Handy–Bessis bounds for the potential 4/r + 0.1r³ (five dimensions, ℓ = 1)

A particle in five dimensions has H = p² + V(r), with V = 4/r + 0.1r³ and ħ = 2m = 1. Its angular momentum is ℓ = 1. Bound the lowest level of this sector, E₀.

Bounds, including derived ones, are rounded outwards (lower ones down, upper ones up). Unless stated otherwise, widths come from the printed numbers.

The reduced radial function u obeys −u″ + Uu = Eu, with U = 6r⁻² + 4r⁻¹ + 0.1r³, and vanishes at the origin like r³. The lowest state has no node, so μₜ = ∫rᵗ Gu dr, with G = r³, are the moments of a positive measure. For a test function Gh, (H − E)Gh = GR with
  R = −h″ − 6r⁻¹h′ + (0.1r³ + 4r⁻¹ − E)h.
At E = E₀, ∫GRu dr = 0. Taking h = rᵗ gives
  0.1μₜ₊₃ − Eμₜ + 4μₜ₋₁ − t(t + 5)μₜ₋₂ = 0
With μ₀ = 1, in terms of E, μ₁, μ₋₁ and μ₂,
  μ₃ = 10E − 40μ₋₁
  μ₄ = −40 + 10Eμ₁ + 60μ₋₁
  μ₅ = 140 − 40μ₁ + 10Eμ₂
  μ₆ = 100E² + 240μ₁ − 400Eμ₋₁ − 40μ₂

Their Hankel matrix must be positive, also when weighted by r⁻¹. For instance,
  μ₁μ₃ − μ₂² = 10Eμ₁ − 40μ₁μ₋₁ − μ₂² ≥ 0
  μ₂μ₄ − μ₃² = −100E² − 40μ₂ + 800Eμ₋₁ + 10Eμ₁μ₂ + 60μ₂μ₋₁ − 1600μ₋₁² ≥ 0
Where that fails, some h has R > 0, which the integral above forbids at E₀. At E = 4.6,
  h = r³ + 20r² − 220r + 520
  h′ = 3r² + 40r − 220
  h″ = 6r + 40
  R = 0.1r⁶ + 2r⁵ − 22r⁴ + 47.4r³ − 88r² + 1068r − 3552 + 3400r⁻¹
R is positive for r > 0, with minimum 19 at r ≈ 4.14. As h > 0 too, the local energy E + R/h exceeds E, and E₀ > 4.6 (Barta).
At E = 5.5,
  h = r⁷ − 20r⁶ + 130r⁵ − 76r⁴ − 2780r³ + 12497r² − 19040r + 5922.4
  h′ = 7r⁶ − 120r⁵ + 650r⁴ − 304r³ − 8340r² + 24994r − 19040
  h″ = 42r⁵ − 600r⁴ + 2600r³ − 912r² − 16680r + 24994
  R = 0.1r¹⁰ − 2r⁹ + 13r⁸ − 13.1r⁷ − 164r⁶ + 370.7r⁵ + 354r⁴ + 9078.24r³ − 77117.5r² + 221428r − 283691.2 + 137929.6r⁻¹
R is positive for r > 0, with minimum 1.1 at r ≈ 3.14. Here h changes sign at r ≈ 0.412 and 4.60. Kept only where h < 0, so that hR < 0, the test function is a trial state of energy below E, so E₀ < 5.5.
The table has the best bounds found as more moments are used, each with an exactly checked h. Diagonalization guides the search for E. The interval's width is relative to the first excitation energy in this sector, E₁ − E₀ ≈ 2.76.

moments up to | matrix size | E₀ | width | seconds
r⁴ | 3 | ≥ 2.7 | — | 0.03
r⁶ | 4 | ≥ 4.8 | — | 0.04
r⁸ | 5 | [5.25, 6.6] | 0.49 | 0.04
r¹⁰ | 6 | [5.26, 5.49] | 0.083 | 0.05
r¹² | 7 | [5.419, 5.467] | 0.017 | 0.06
r¹⁴ | 8 | [5.4272, 5.4346] | 0.0027 | 0.07
r¹⁶ | 9 | [5.4304, 5.43198] | 5.7×10⁻⁴ | 0.08
r²⁰ | 11 | [5.43147, 5.431546] | 2.8×10⁻⁵ | 0.1
r²⁴ | 13 | [5.4315310, 5.4315326] | 5.8×10⁻⁷ | 0.2
r²⁸ | 15 | [5.43153196, 5.43153202] | 2.2×10⁻⁸ | 0.3

With moments up to r¹⁰: leaving out the matrix weighted by r⁻¹ changes the unrounded width by less than 3%. Any positive factor may multiply both the measure and the test function, which changes the recursion. With moments up to r¹⁰, and factors scaled to the diagonalized state's size:

factor | E₀ | width
exp(−0.6r) | [5.399, 5.54] | 0.051
exp(−1.4r) | [5.37, 5.456] | 0.031
exp(−4r) | [5.36, 5.67] | 0.11
exp(−0.1r²) | [5.422, 5.460] | 0.014
exp(−0.3r²) | [5.4308, 5.4326] | 6.5×10⁻⁴
exp(−0.7r²) | [−59.2, 5.67] | 24

With the factor exp(−0.3r²),
  R = −h″ + (1.2r − 6r⁻¹)h′ + (0.1r³ − 0.36r² + 4.2 + 4r⁻¹ − E)h
  0.1μₜ₊₃ − 0.36μₜ₊₂ + [0.6(2t + 7) − E]μₜ + 4μₜ₋₁ − t(t + 5)μₜ₋₂ = 0
At E = 5.422,
  h = r⁵ − 11.5r⁴ + 33r³ − 16r² + 100r + 183
  h′ = 5r⁴ − 46r³ + 99r² − 32r + 100
  h″ = 20r³ − 138r² + 198r − 32
  R = 0.1r⁸ − 1.51r⁷ + 7.44r⁶ − 8.702r⁵ − 21.387r⁴ − 35.226r³ + 461.272r² − 858.2r + 400.374 + 132r⁻¹
R is positive for r > 0, with minimum 0.63 at r ≈ 1.85. Also h > 0, so E₀ > 5.422.
At E = 5.49,
  h = r³ − 4r² − 7r − 8
  h′ = 3r² − 8r − 7
  h″ = 6r − 8
  R = 0.1r⁶ − 0.76r⁵ + 0.74r⁴ + 4.03r³ + 2.44r² − 39.37r + 38.32 + 10r⁻¹
R is positive for r > 0, with minimum 0.42 at r ≈ 2.10. Here h changes sign at r ≈ 5.53, so E₀ < 5.49.

moments up to | E₀ with this factor | width | seconds
r⁴ | ≥ 5.25 | — | 0.02
r⁶ | [5.26, 5.470] | 0.076 | 0.04
r⁸ | [5.424, 5.448] | 0.0087 | 0.05
r¹⁰ | [5.4308, 5.4326] | 6.5×10⁻⁴ | 0.07
r¹² | [5.43141, 5.431560] | 5.4×10⁻⁵ | 0.08
r¹⁴ | [5.4315301, 5.431544] | 5.0×10⁻⁶ | 0.08
r¹⁶ | [5.4315309, 5.43153206] | 4.2×10⁻⁷ | 0.1
r²⁰ | [5.43153196, 5.43153198] | 7.2×10⁻⁹ | 0.1

E₀ is concave in the coefficient of r³ in V, with slope ⟨r³⟩. The same method gives E₀ ≥ 5.3194804 at 0.094 and E₀ ≥ 5.5393558 at 0.106. The chords to E₀ ≤ 5.43153198 at 0.1 put ⟨r³⟩ in [17.97, 18.68], and diagonalization gives 18.31.

Let E* be the lowest level for ℓ = 2. With test functions r⁴ exp(−0.3r²) h,
  R = −h″ + (1.2r − 8r⁻¹)h′ + (0.1r³ − 0.36r² + 5.4 + 4r⁻¹ − E)h
  0.1μₜ₊₃ − 0.36μₜ₊₂ + [0.6(2t + 9) − E]μₜ + 4μₜ₋₁ − t(t + 7)μₜ₋₂ = 0
  μ₃ = −54 + 10E − 40μ₋₁ + 3.6μ₂
  μ₄ = −234.4 + 36E − 66μ₁ + 10Eμ₁ − 64μ₋₁ + 12.96μ₂
  μ₅ = −663.84 + 129.6E − 277.6μ₁ + 36Eμ₁ − 230.4μ₋₁ − 31.344μ₂ + 10Eμ₂
At E = 6.481,
  h = r⁵ − 10.6r⁴ + 27r³ − 14r² + 107r + 240
  h′ = 5r⁴ − 42.4r³ + 81r² − 28r + 107
  h″ = 20r³ − 127.2r² + 162r − 28
  R = 0.1r⁸ − 1.42r⁷ + 6.516r⁶ − 6.201r⁵ − 19.6814r⁴ − 48.907r³ + 469.534r² − 853.267r + 420.56 + 104r⁻¹
R is positive for r > 0, with minimum 0.22 at r ≈ 1.89. Also h > 0, so E* > 6.481.
At E = 6.51,
  h = r³ − 3r² − 9.8r − 13
  h′ = 3r² − 6r − 9.8
  h″ = 6r − 6
  R = 0.1r⁶ − 0.66r⁵ + 0.1r⁴ + 4.718r³ + 4.81r² − 42.882r + 29.23 + 26.4r⁻¹
R is positive for r > 0, with minimum 0.043 at r ≈ 3.58. Here h changes sign at r ≈ 5.31, so E* < 6.51.
Moments up to r²⁰ put E* in [6.48466426, 6.48466427], and E* − E₀ in [1.05313228, 1.05313231].